The one-dimensional soft-Coulomb model of He–H–H

Four electrons on a continuous line repel by w(r) = 1/√(r² + 1), in atomic units. Fixed nuclei of charges 2, 1 and 1 at x = −2.25, −0.25 and 2.25 attract each with v(x) = −2/√((x + 2.25)² + 1) − 1/√((x + 0.25)² + 1) − 1/√((x − 2.25)² + 1). E is the lowest triplet. Nuclear repulsion is not included.

Bounds, including those on v and orbital energies, are rounded outwards (lower ones down, upper ones up). Gaps come from the printed numbers.

Cutting the line at ±17 with Neumann conditions can only lower E, and v ≥ −0.247 outside. With one, two, three or four electrons out there, their repulsion dropped and the rest bounded as below, the energy is at least −4.840 − 0.247 = −5.087, −3.868 − 2 × 0.247 = −4.362, −2.266 − 3 × 0.247 = −3.007 or −4 × 0.247 = −0.988. So a lower bound for |x| < 17 holds on the whole line, up to −5.087.

At the nuclei, v(−2.25) = −2 − 1/√5 − 1/√21.25 = −2.664, v(−0.25) = −2/√5 − 1 − 1/√7.25 = −2.266 and v(2.25) = −2/√21.25 − 1/√7.25 − 1 = −1.805. Inside the cuts, orbitals 1 to 5 have energies of at least −2.266, −1.774, −1.413, −1.053, −0.770. Dropping w gives E ≥ −2 × 2.266 − 1.774 − 1.413 = −7.719.

A preliminary trial state gives E ≤ −5.14. Bazley's inequality w ≥ P[P(w + c)⁻¹P]⁻¹P − c holds for any projection P and shift c > 0. If P keeps the orbital products with energy under the cutoff −5.14 + 6c, all others stay at or above −5.14, and a finite matrix gives the bound. Projected singly, the pairs in the orbitals (1,1,2,3), even or odd under exchange, would trade means for harmonic means:
pair | number | ⟨w⟩ | 1/⟨1/(w + 0.05)⟩ − 0.05
(1,1) even | 1 | 0.717 | 0.643
(1,2) odd | 1.5 | 0.521 − 0.102 ≈ 0.419 | 0.371
(1,2) even | 0.5 | 0.521 + 0.102 ≈ 0.623 | 0.513
(1,3) odd | 1.5 | 0.420 − 0.047 ≈ 0.373 | 0.317
(1,3) even | 0.5 | 0.420 + 0.047 ≈ 0.467 | 0.342
(2,3) odd | 1 | 0.470 − 0.119 ≈ 0.351 | 0.287
First order is about −7.719 + 0.717 + 1.5 × 0.419 + 0.5 × 0.623 + 1.5 × 0.373 + 0.5 × 0.467 + 0.351 ≈ −4.918. The cutoff −4.84 keeps 324 triplets and gives −5.168. The best trial state's main configurations in the first eight orbitals have these uncertified weights.
orbitals | energy | in that matrix's lowest state | in the best trial state
(1,1,2,3) | −2 × 2.266 − 1.774 − 1.413 = −7.719 | 0.6734 | 0.6663
(1,1,2,5) | −2 × 2.266 − 1.774 − 0.770 = −7.076 | 0.1430 | 0.1453
(1,1,2,4) | −2 × 2.266 − 1.774 − 1.053 = −7.359 | 0.0684 | 0.0669
(1,1,3,4) | −2 × 2.266 − 1.413 − 1.053 = −6.998 | 0.0343 | 0.0355
(1,2,3,4) | −2.266 − 1.774 − 1.413 − 1.053 = −6.506 | 0.0273 | 0.0291
(1,1,3,5) | −2 × 2.266 − 1.413 − 0.770 = −6.715 | 0.0178 | 0.0189
(1,1,4,5) | −2 × 2.266 − 1.053 − 0.770 = −6.355 | 0.0062 | 0.0067
all others | – | 0.0296 | 0.0313

Rayleigh–Ritz with walls at ±17 gives upper bounds, and gaps are relative to w's effect, 2.57.
c | cutoff | Neumann states | lower | upper | gap | time
0.05 | −4.84 | 324 | −5.168 | −5.151 | 0.66% | 0.16 s
0.2 | −3.94 | 1080 | −5.1593 | −5.1534 | 0.23% | 0.80 s
So −5.1593 ≤ E ≤ −5.1534. The trial state has ⟨Σw⟩ ≈ 2.32 and largest natural occupations 1.979, 1.000, 0.993, 0.020, with 1.85, 1.06 and 1.09 electrons nearest to x = −2.25, −0.25 and 2.25.

Moving the three nuclei gives:
spacings | nuclear repulsion | that plus E
1, 1.5 | 2w(1) + w(1.5) + 2w(2.5) = 2.7117 | [−3.145, −3.119]
1.5, 2 | 2w(1.5) + w(2) + 2w(3.5) = 2.1061 | [−3.3578, −3.3491]
2, 2.5 | 2w(2) + w(2.5) + 2w(4.5) = 1.69968 | [−3.4597, −3.4537]
2.5, 3 | 2w(2.5) + w(3) + 2w(5.5) = 1.4168 | [−3.515, −3.504]
3.5, 4 | 2w(3.5) + w(4) + 2w(7.5) = 1.0563 | [−3.560, −3.549]
The total falls at each step outwards.